The bottom of a frustrated band on an infinite decorated chain of four sites per cell

The operator cᵢ† puts a particle on site i. H is the sum of h over all shifts of the site numbers by multiples of 4. Enclose the lowest one-particle energy E₀ for
  (a) h = (−c₁†c₂ + c₁†c₄ + c₁†c₅ − c₃†c₄ + c₃†c₅ − c₃†c₇ − c₄†c₇ + h.c.) + 2c₂†c₂ + 2c₃†c₃
  (b) h = (−c₁†c₂ − c₁†c₄ − 2c₁†c₅ + c₃†c₄ − 2c₃†c₅ − c₃†c₇ − 2c₄†c₇ + h.c.) − c₁†c₁ − c₃†c₃
  (c) h = (c₁†c₂ − c₁†c₄ − c₁†c₅ + 2c₃†c₄ + c₃†c₅ + 2c₃†c₇ − c₄†c₇ + h.c.) + c₂†c₂ + c₄†c₄
  (d) h = (−c₁†c₂ − c₁†c₄ − c₁†c₅ + c₃†c₄ − c₃†c₅ − 2c₃†c₇ − c₄†c₇ + h.c.) − c₁†c₁ + 2c₂†c₂ − c₄†c₄

Bounds are rounded outwards (lower ones down, upper ones up). Percentages come from the rounded numbers as printed.

(a) For amplitudes that gain a phase z = exp(ik) per cell, H becomes
  [z + z⁻¹, −1, z⁻¹, 1]
  [−1, 2, 0, 0]
  [z, 0, 2 − z − z⁻¹, −1 − z⁻¹]
  [1, 0, −1 − z, 0]
Making every hopping negative can only lower E₀, as replacing ψ by |ψ| shows. The least ratio Hψ/ψ of any positive ψ is then a lower bound (Barta). With all hoppings negative and z = 1, (9, 2, 6, 6) goes to (−32, −5, −21, −21), so E₀ ≥ −32/9 ≥ −3.56.

With the true signs, and x = cos k in [−1, 1], the leading minors of H + 2.8 are
  2x + 2.8 ≥ 0.8, least at x = −1
  9.6x + 12.44 ≥ 2.84, least at x = −1
  −19.2x² + 21.2x + 54.912 ≥ 14.512, least at x = −1
  −92.16x² + 15.28x + 115.4336 ≥ 7.9936, least at x = −1
The last is never negative and the others are positive, so by Sylvester's criterion E₀ ≥ −2.8. But det(H + 2.7) = −88.36x² + 13.98x + 99.5861 is −2.7539 at x = −1, so a level lies below −2.7.

Hence −2.8 ≤ E₀ ≤ −2.7, a gap of 2.7% of the upper bound's depth below the spectrum's mean (at 1). Numerically (uncertified) E₀ ≈ −2.7269, so the lower bound has 73% of the slack.

(b) Now H(z) is
  [−1 − 2z − 2z⁻¹, −1, −2z⁻¹, −1]
  [−1, 0, 0, 0]
  [−2z, 0, −1 − z − z⁻¹, 1 − 2z⁻¹]
  [−1, 0, 1 − 2z, 0]
With all hoppings negative and z = 1, (6, 1, 5, 3) goes to (−44, −6, −36, −21), so E₀ ≥ −22/3 ≥ −7.34.

With the true signs, the leading minors of H + 6.7 are
  −4x + 5.7 ≥ 1.7, least at x = 1
  −26.8x + 37.19 ≥ 10.39, least at x = 1
  53.6x² − 227.14x + 185.183 ≥ 11.643, least at x = 1
  144.72x² − 1198.878x + 1070.1861 ≥ 16.0281, least at x = 1
So E₀ ≥ −6.7. But det(H + 6.6) = 137.28x² − 1134.976x + 990.8816 is −6.8144 at x = 1, so a level lies below −6.6.

Hence −6.7 ≤ E₀ ≤ −6.6, a gap of 1.6% of the upper bound's depth below the spectrum's mean (at −1/2). Numerically E₀ ≈ −6.6309, so the lower bound has 69% of the slack.

(c) Now H(z) is
  [−z − z⁻¹, 1, z⁻¹, −1]
  [1, 1, 0, 0]
  [z, 0, 2z + 2z⁻¹, 2 − z⁻¹]
  [−1, 0, 2 − z, 1]
With all hoppings negative and z = 1, (1, 1, 2, 1) goes to (−6, 0, −12, −6), so E₀ ≥ −6.

With the true signs, the leading minors of H + 5.5 are
  −2x + 5.5 ≥ 3.5, least at x = 1
  −13x + 34.75 ≥ 21.75, least at x = 1
  −52x² + 67.5x + 184.625 ≥ 65.125, least at x = −1
  −364x² + 590.75x + 977.5625 ≥ 22.8125, least at x = −1
So E₀ ≥ −5.5. But det(H + 5.4) = −353.28x² + 563.808x + 903.7136 is −13.3744 at x = −1, so a level lies below −5.4.

Hence −5.5 ≤ E₀ ≤ −5.4, a gap of 1.7% of the upper bound's depth below the spectrum's mean (at 1/2). Numerically E₀ ≈ −5.4380, so the lower bound has 62% of the slack.

(d) Now H(z) is
  [−1 − z − z⁻¹, −1, −z⁻¹, −1]
  [−1, 2, 0, 0]
  [−z, 0, −2z − 2z⁻¹, 1 − z⁻¹]
  [−1, 0, 1 − z, −1]
With all hoppings negative and z = 1, (6, 1, 9, 5) goes to (−33, −4, −52, −29), so E₀ ≥ −29/5 = −5.8.

With the true signs, the leading minors of H + 4.8 are
  −2x + 3.8 ≥ 1.8, least at x = 1
  −13.6x + 24.84 ≥ 11.24, least at x = 1
  54.4x² − 164.64x + 112.432 ≥ 2.192, least at x = 1
  152.32x² − 507.952x + 358.5216 ≥ 2.8896, least at x = 1
So E₀ ≥ −4.8. But det(H + 4.7) = 144.72x² − 470.538x + 323.2481 is −2.5699 at x = 1, so a level lies below −4.7.

Hence −4.8 ≤ E₀ ≤ −4.7, a gap of 2.1% of the upper bound's depth below the spectrum's mean (at 0). Numerically E₀ ≈ −4.7494, so the lower bound has 51% of the slack.